Ising model on the hcp lattice, with J₁, J₁′, W and h

The infinite hcp lattice consists of the integer points (x, y, z) with x − y ≡ 0 mod 3 for even z and x − y ≡ 1 mod 3 for odd z, with metric R² = x² + xy + y² + 2z². Each site has a spin σ = ±1, and H = Σ J σᵢσⱼ + Σ W σᵢσⱼσₖ − Σ h σᵢ, counting each pair once, with couplings labelled by symmetry class. W acts on every image of the equilateral triangle (0,0,0), (1,1,0), (1,0,1) (6 per site).

class | R² | example | pairs per site
1 | 3 | (0,0,0) to (1,1,0), Δz = 0 | 3
1′ | 3 | (0,0,0) to (1,0,1), Δz = ±1 | 3

Bound the ground-state energy per site, E₀, for (J₁, J₁′, W, h) = (3, 1, 2, 11), (4, 2, 1, 3), (3, −1, 1, 4), (6, 6, 1, 13) and (4, 2, 2, 1).

With spatial averages M = ⟨σ⟩, C = ⟨σᵢσⱼ⟩ and T = ⟨σᵢσⱼσₖ⟩, the energy per site is E = 3J₁C₁ + 3J₁′C₁′ + 6WT − hM. An inequality that holds in every state of a small cluster can be averaged over all the cluster's symmetry images. That makes it a linear constraint on these moments in any configuration, periodic or not. Below, a, b, c, … are the values on a cluster's sites, in order, and brackets give the classes of their pairs. Each step adds a constraint that the last optimum violates, and minimizes E again. The steps were picked from a wider search, with the final certificate known.

For (3, 1, 2, 11), E = −11M + 9C₁ + 3C₁′ + 12T. Term by term, E ≥ −35 at the moments (M, C₁, C₁′, T) = (1, −1, −1, −1).
On the pair a (0,0,0), b (1,1,0) [in class 1], L₁ = ⟨(1−a)(1−b)⟩ = 1 − 2M + C₁ ≥ 0. It was −2 at the last optimum; now linear programming gives E ≥ −24 at (0, −1, −1, −1).
On the equilateral triangle a (0,0,0), b (1,1,0), c (1,0,1) [ab in class 1; ac, bc in 1′], ⟨(a+b+c)²⟩ = 3 + 2C₁ + 4C₁′ ≥ 1, as the sum is odd, so L₂ = 1 + C₁ + 2C₁′ ≥ 0. It was −2; now E ≥ −21 at (0, −1, 0, −1).
On (0,0,0), (1,1,0), (−1,2,0) [all pairs in class 1], (a+b+c)² ≥ 1 gives L₃ = 1 + 3C₁ ≥ 0. It was −2; now E ≥ −59/3 at (1/3, −1/3, −1/3, −1).
On the regular tetrahedron a (2,−1,0), b (0,0,0), c (1,1,0), d (1,0,1) [ab, ac, bc in class 1; abd, acd, bcd in T], ⟨(1−a)(1−b)(1−c)(1+d) + (1+a)(1+b)(1+c)(1+d)⟩ = 2 + 2M + 6C₁ + 6T, so L₄ = 1 + M + 3C₁ + 3T ≥ 0. It was −8/3; now E ≥ −127/7 at (5/7, 3/7, −5/7, −1).
On (0,0,0), (1,0,1) [in class 1′], L₅ = ⟨(1−a)(1−b)⟩ = 1 − 2M + C₁′ ≥ 0. It was −8/7; now E ≥ −103/7 at (5/7, 3/7, 3/7, −1).
On (0,0,0), (1,1,0), (1,0,1) [ab in class 1; abc in T], ⟨(1−a)(1+b)(1−c) + (1+a)(1−b)(1−c)⟩ = 2 − 2M − 2C₁ + 2T, so L₆ = 1 − M − C₁ + T ≥ 0. It was −8/7; now E ≥ −23/2 at (1/2, 0, 0, −1/2).
The certificate is E + 23/2 = (21/8)L₁ + (49/16)L₄ + 3L₅ + (45/16)L₆, in which no term is negative. From above, a search of periodic cells suggests σ = −1 only at (0,0,0), (0,2,1), with periods (0,0,2), (2,2,0), (−2,4,0) (8-site cell, D0₁₉ order). Per cell 12 of 24 and 12 of 24 pairs are antiparallel, which matches the optimum, so E₀ = −23/2.
Relative to the ordering energy (a uniformly random configuration’s energy minus this one’s), 23/2, the gap went 204%, 109%, 83%, 71%, 58%, 28%, 0, and dropping one constraint reopens it to 30% (L₁), 71% (L₄), 13% (L₅) or 28% (L₆). For general couplings the multipliers are (6J₁ − 18J₁′ − 6W + 3h)/8 on L₁, (6J₁ + 6J₁′ + 18W − h)/16 on L₄, 3J₁′ on L₅ and (42W + 3h − 18J₁ − 18J₁′)/16 on L₆. Varying h alone, the proof holds for 4 ≤ h ≤ 60. Below 4 the structure is beaten by σ = −1 only where 2x − 5y ≡ 0, 3, 11, 14, 15, 23 mod 24 (16-site cell), with moments (1/4, 1/6, −1/2, −7/12). Above 60 it is beaten by σ = +1 everywhere, with moments (1, 1, 1, 1).

For (4, 2, 1, 3), E = −3M + 12C₁ + 6C₁′ + 6T. With L₁ to L₆, E ≥ −23/3 at (1/3, −1/3, −1/3, −1/9).
On the regular tetrahedron a (2,−1,0), b (0,0,0), c (1,1,0), d (1,0,1) [ab, ac, bc in 1; ad, bd, cd in 1′], ⟨(a+b+c+d−1)²⟩ = 5 − 8M + 6C₁ + 6C₁′ ≥ 1, so L₇ = 2 − 4M + 3C₁ + 3C₁′ ≥ 0. It was −4/3; now E ≥ −6 at (0, −1/3, −1/3, 0).
The certificate is E + 6 = (9/8)L₂ + (3/8)L₃ + 2L₄ + (5/4)L₇. Take σ = −1 only where x + y ≡ 0 mod 2 (4-site cell, B19 order). Per cell 8 of 12 and 8 of 12 pairs are antiparallel, which matches the optimum, so E₀ = −6.
Relative to the ordering energy, 6, the gap went 28%, 0, and dropping one constraint reopens it to 25% (L₂), 13% (L₃), 100% (L₄) or 28% (L₇). The simpler choice of σ = −1 only where z ≡ 0 mod 2 (2-site cell) has moments (0, 1, −1, 0), so the certificate's nonzero terms are L₃ = 4, L₄ = 4 and L₇ = 2, and it lies (3/8)·4 + 2·4 + (5/4)·2 = 12 above the lower bound.

For (3, −1, 1, 4), E = −4M + 9C₁ − 3C₁′ + 6T. With L₁ to L₇, E ≥ −8 at (1/2, 0, 1, −1/2).
On the sites of L₂, (a+b−c)² ≥ 1 gives L₈ = 1 + C₁ − 2C₁′ ≥ 0. It was −1; now E ≥ −13/2 at (1/2, 0, 1/2, −1/2).
On (0,0,0), (1,1,0), (1,0,1) [ab in 1; ac, bc in 1′; abc in T], L₉ = ⟨(1−a)(1−b)(1+c)⟩ = 1 − M + C₁ − 2C₁′ + T ≥ 0. It was −1; now E ≥ −16/3 at (1/3, −1/3, 1/9, −1/9).
The certificate is E + 16/3 = (1/3)L₃ + (7/6)L₄ + (2/3)L₇ + (5/2)L₉. Take σ = −1 only where x ≡ 0 mod 3 (6-site cell). Per cell 12 of 18 and 8 of 18 pairs are antiparallel, which matches the optimum, so E₀ = −16/3.
Relative to the ordering energy, 16/3, the gap went 50%, 22%, 0, and dropping one constraint reopens it to 5.0% (L₃), 64% (L₄) or 22% (L₉). Dropping just L₇ costs nothing. For general couplings the multipliers are (6J₁ − 2J₁′ − 14W − h)/6 on L₃, (4J₁′ + 22W − h)/12 on L₄, (2J₁′ + 2W + h)/6 on L₇ and (2W + h − 4J₁′)/4 on L₉. Varying J₁′ alone, the proof holds for −3 ≤ J₁′ ≤ 0. Below −3 the structure is beaten by σ = −1 only where x + y + z ≡ 0 mod 2 (4-site cell), with moments (0, −1/3, 1/3, 0). Above 0 it is beaten by σ = −1 only at (0,0,0), (0,2,1), with periods (0,0,2), (2,2,0), (−2,4,0) (8-site cell, D0₁₉ order), with moments (1/2, 0, 0, −1/2).

For (6, 6, 1, 13), E = −13M + 18C₁ + 18C₁′ + 6T. With L₁ to L₉, E ≥ −67/5 at (1/5, 1/5, −3/5, −3/5).
On a (2,−1,0), b (0,0,0), c (3,0,0), d (1,1,0), e (−1,2,0), f (2,2,0), g (0,3,0), k (3,−1,1), l (1,0,1), m (−1,1,1), o (2,1,1), p (0,2,1), r (1,3,1), add these lines, whose means follow the arrows:
  16(l + o + p) + 3(a + b + c + e + f + g) → 66M
  6(ab + cf + eg) + 3(ad + bd + cd + de + df + dg) − 2(lo + lp + op) → 30C₁
  6(ak + bm + ck + em + fr + gr) + 3(al + bl + co + ep + fo + gp) + 2(dl + do + dp) → 60C₁′
  6(abl + akl + blm + cfo + cko + egp + emp + for + gpr) + 3(adl + bdl + cdo + dep + dfo + dgp) + 2(dlo + dlp + dop) → 78T
Over 2¹³ states the least sum is −54, so L₁₀ = 9 + 11M + 5C₁ + 10C₁′ + 13T ≥ 0. It was −8/5; now E ≥ −13 at (1/7, 1/21, −11/21, −3/7).
The certificate is E + 13 = (3/2)L₂ + (11/12)L₄ + (25/6)L₇ + (1/4)L₁₀. Take σ = −1 only at (0,0,0), (3,0,0), (2,2,0), (1,4,0), (1,0,1), (4,0,1), (5,1,1), (0,2,1), with periods (0,0,2), (3,3,0), (−3,6,0) (18-site cell). Per cell 28 of 54 and 40 of 54 pairs are antiparallel, and the moments are (1/9, −1/27, −13/27, −1/3), so −13 ≤ E₀ ≤ −115/9. The gap, (1/4)·(8/9) = 2/9, comes from L₁₀ = 8/9. The search did not close it.
Relative to the ordering energy, 115/9, the gap went 4.9%, 1.7%, and dropping one constraint widens it to 8.0% (L₂), 8.7% (L₄), 33% (L₇) or 4.9% (L₁₀). The simpler choice of σ = −1 only where 2x − 5y ≡ 0, 3, 11, 14, 15, 23 mod 24 (16-site cell) has moments (1/4, 1/6, −1/2, −7/12), so the certificate's nonzero term is L₂ = 1/6, and it lies (3/2)·(1/6) = 1/4 above the lower bound.

For (4, 2, 2, 1), E = −M + 12C₁ + 6C₁′ + 12T. With L₁ to L₁₀, E ≥ −33/4 at (1/4, 1/6, −1/2, −7/12).
The certificate is E + 33/4 = (65/24)L₄ + (33/32)L₆ + (61/48)L₇ + (7/32)L₁₀. Take σ = −1 only where 2x − 5y ≡ 0, 3, 11, 14, 15, 23 mod 24 (16-site cell). Per cell 20 of 48 and 36 of 48 pairs are antiparallel, which matches the optimum, so E₀ = −33/4.
Relative to the ordering energy, 33/4, dropping one constraint reopens the gap to 52% (L₄), 1.9% (L₇) or 4.2% (L₁₀). Dropping just L₆ costs nothing. As T = −7/12 + (11/72)L₄ + (13/32)L₆ − (5/144)L₇ + (1/96)L₁₀, any configuration within ε of E₀ has −7/12 − (5/183)ε ≤ T ≤ −7/12 + (13/33)ε.

The searches whose results were kept took 1 s.